Temple's bound for H₈⁷⁺ as a piece of the simple cubic lattice

Nuclei 1–8, each of charge 1, are fixed at (0,0,0), (0,0,1), (0,1,1), (1,0,0), (1,1,0), (1,1,1), (1,2,0) and (2,1,1), in units of 2.5. An electron in ℝ³, at distances r₁, …, r₈ from them, has H = −½Δ − 1/r₁ − … − 1/r₈ in atomic units. We enclose its ground energy E from a trial function's mean ⟨H⟩ and variance σ².

Bounds are rounded outwards (lower ones down, upper ones up), and gaps come from the printed numbers. Each basis's ⟨H⟩ and Eckart's numerator are rounded up, and ρ and Eckart's denominator down.

The point group C₂ makes the sites within {1,2}, {3,4}, {5,6} and {7,8} equivalent. The distances, which the sums use unrounded, are
site | to 1 | to 2 | to 3 | to 4 | to 5 | to 6 | to 7 | to 8 | others' charge/distance, summed | ⟨H⟩ in its 1s orbital
1 | 0 | 2.5 | 3.54 | 2.5 | 3.54 | 4.33 | 5.59 | 6.12 | 1.94 | −2.42
3 | 3.54 | 2.5 | 0 | 4.33 | 3.54 | 2.5 | 4.33 | 5 | 2.03 | −2.51
5 | 3.54 | 4.33 | 3.54 | 2.5 | 0 | 2.5 | 2.5 | 3.54 | 2.28 | −2.75
7 | 5.59 | 6.12 | 4.33 | 5 | 2.5 | 3.54 | 0 | 4.33 | 1.69 | −2.18

The ground state has no node, so the group leaves it unchanged, and all trial functions below are invariant too. If ρ is at most the next level of that symmetry, then ⟨(H−E)(H−ρ)⟩ ≥ 0, so E ≥ ⟨H⟩ − σ²/(ρ − ⟨H⟩) once ⟨H⟩ < ρ. Birman–Schwinger with N Sturmian shells on each of the 8 sites and a bounded tail certifies these floors under the first three such levels:
N | lowest | second | third | time
2 | −5.57 | −5.57 | −5.56 | 30 ms
4 | −3.24 | −3.10 | −2.97 | 60 ms
6 | −3.02 | −2.73 | −2.42 | 0.2 s
8 | −2.99 | −2.68 | −2.33 | 0.9 s
9 | −2.984 | −2.663 | −2.306 | 2.1 s
So take ρ = −2.67.

As a first trial function u, add up
2e^(−0.8rᵢ²) for i = 1,2;
4e^(−0.8rᵢ²) for i = 3,4;
2e^(−0.1rᵢ²) + 10e^(−0.8rᵢ²) for i = 5,6;
−e^(−0.1rᵢ²) + e^(−0.8rᵢ²) for i = 7,8.
With T = −½Δ and V = T − H, normalized u has ⟨T⟩ = 0.485, ⟨V⟩ = 3.328, ‖Tu‖² = 0.780, 2⟨Tu,Vu⟩ = 4.155 and ⟨V²⟩ = 11.998. So ⟨H⟩ is in [−2.843, −2.842] and σ² = ‖Hu‖² − ⟨H⟩² ≈ 0.780 − 4.155 + 11.998 − 8.080, from unrounded integrals, is at most 0.544, which gives E ≥ −2.843 − 0.544/0.172 ≥ −6.01.

Now give each site Gaussians with exponents 0.02×2.5ʲ, j = 0–31 for s, 1–10 for p, 1–6 for d and 2–4 for f, and keep their combinations of that symmetry; the interval integrals take 30 s. Temple uses the Ritz vector, and Lehmann's bound is Temple's maximized over the basis, which grows in j or in angular momentum, whichever gives the smaller σ². The split is the percentage of σ² within 0.12 of a site, from 0.12 to 1.2, and beyond 1.2 (uncertified).
basis | size | ⟨H⟩ | σ² ≤ | split | Temple | Lehmann | its gap/(−E)
s, j≤3 | 16 | −2.862 | 0.388 | 29/50/21 | −4.89 | −4.80 | 65%
sp, j≤3 | 52 | −2.923 | 0.288 | 36/53/11 | −4.07 | −3.95 | 35%
sp, j≤6 | 100 | −2.970 | 0.199 | 83/14/3 | −3.64 | −3.52 | 18%
sp, j≤10 | 164 | −2.972 | 0.0466 | 83/4/13 | −3.13 | −3.12 | 5.0%
sp, j≤15 | 184 | −2.9721 | 0.0118 | 35/15/50 | −3.012 | −3.005 | 1.1%
spd, j≤15 | 304 | −2.9751 | 0.00452 | 89/2/9 | −2.990 | −2.990 | 0.50%
spd, j≤20 | 324 | −2.97515 | 0.000885 | 46/8/46 | −2.9781 | −2.9779 | 0.092%
spdf, j≤20 | 408 | −2.97528 | 0.000433 | 94/2/4 | −2.9767 | −2.9767 | 0.048%
spdf, j≤25 | 428 | −2.975280 | 6.88×10⁻⁵ | 65/14/21 | −2.97551 | −2.97549 | 0.0071%
spdf, j≤31 | 452 | −2.9752803 | 2.99×10⁻⁵ | 18/33/49 | −2.975379 | −2.975363 | 0.0028%
In the last row Temple's bound is 2.99×10⁻⁵/0.305 ≈ 9.8×10⁻⁵ under ⟨H⟩, and beats the Sturmian floor −2.984.

Raising the top exponent from 1.8×10⁶ to 1.8×10⁸ divides σ² by 6.3 and lifts Temple's bound by 0.0012, while the unrounded ⟨H⟩ moves by less than 10⁻⁹. A missing cusp costs variance in proportion to (charge × ψ)² at the site. The best ψ has |ψ| = 0.091 at {1,2}, |ψ| = 0.15 at {3,4}, |ψ| = 0.35 at {5,6} and |ψ| = 0.050 at {7,8}, which, counting every site, predicts shares of 5%, 14%, 79% and 2%; within 0.12 of the sites, the row spdf, j≤20 has 5%, 15%, 78% and 2%.

Leaving out some of the 452 functions moves the two unrounded bounds as follows:
left out | ⟨H⟩ rises by | Lehmann falls by
j>10 | 7.6×10⁻⁶ | 0.11
exponents up to 0.05 | 1.7×10⁻⁷ | 2.1×10⁻⁶
p | 0.0017 | 0.027
d | 0.0017 | 0.010
f | 0.00013 | 0.0012
those on {1,2} | 0.0024 | 0.0027
those on {3,4} | 0.0056 | 0.019
those on {5,6} | 0.038 | 0.072
those on {7,8} | 0.00068 | 0.0047

The second level's floor from N = 4, −3.10, is under E itself and can't serve as ρ. With ρ = −2.73 from N = 6, Temple's last gap would be 0.00012 in place of 9.8×10⁻⁵. Lehmann's method with two levels under ρ = −2.31 gives E ≥ −2.975318. Its floor for the second level of this symmetry, with the second Ritz value, puts that level in [−2.647704, −2.647607], which is [0.32757, 0.32772] above E. By Eckart's inequality, at most (⟨H⟩ − E)/(ρ − E) ≤ 3.8×10⁻⁵/0.305 ≤ 0.00013 of the last Ritz vector's squared norm lies outside the true state. Altogether −2.975318 ≤ E ≤ −2.9752803.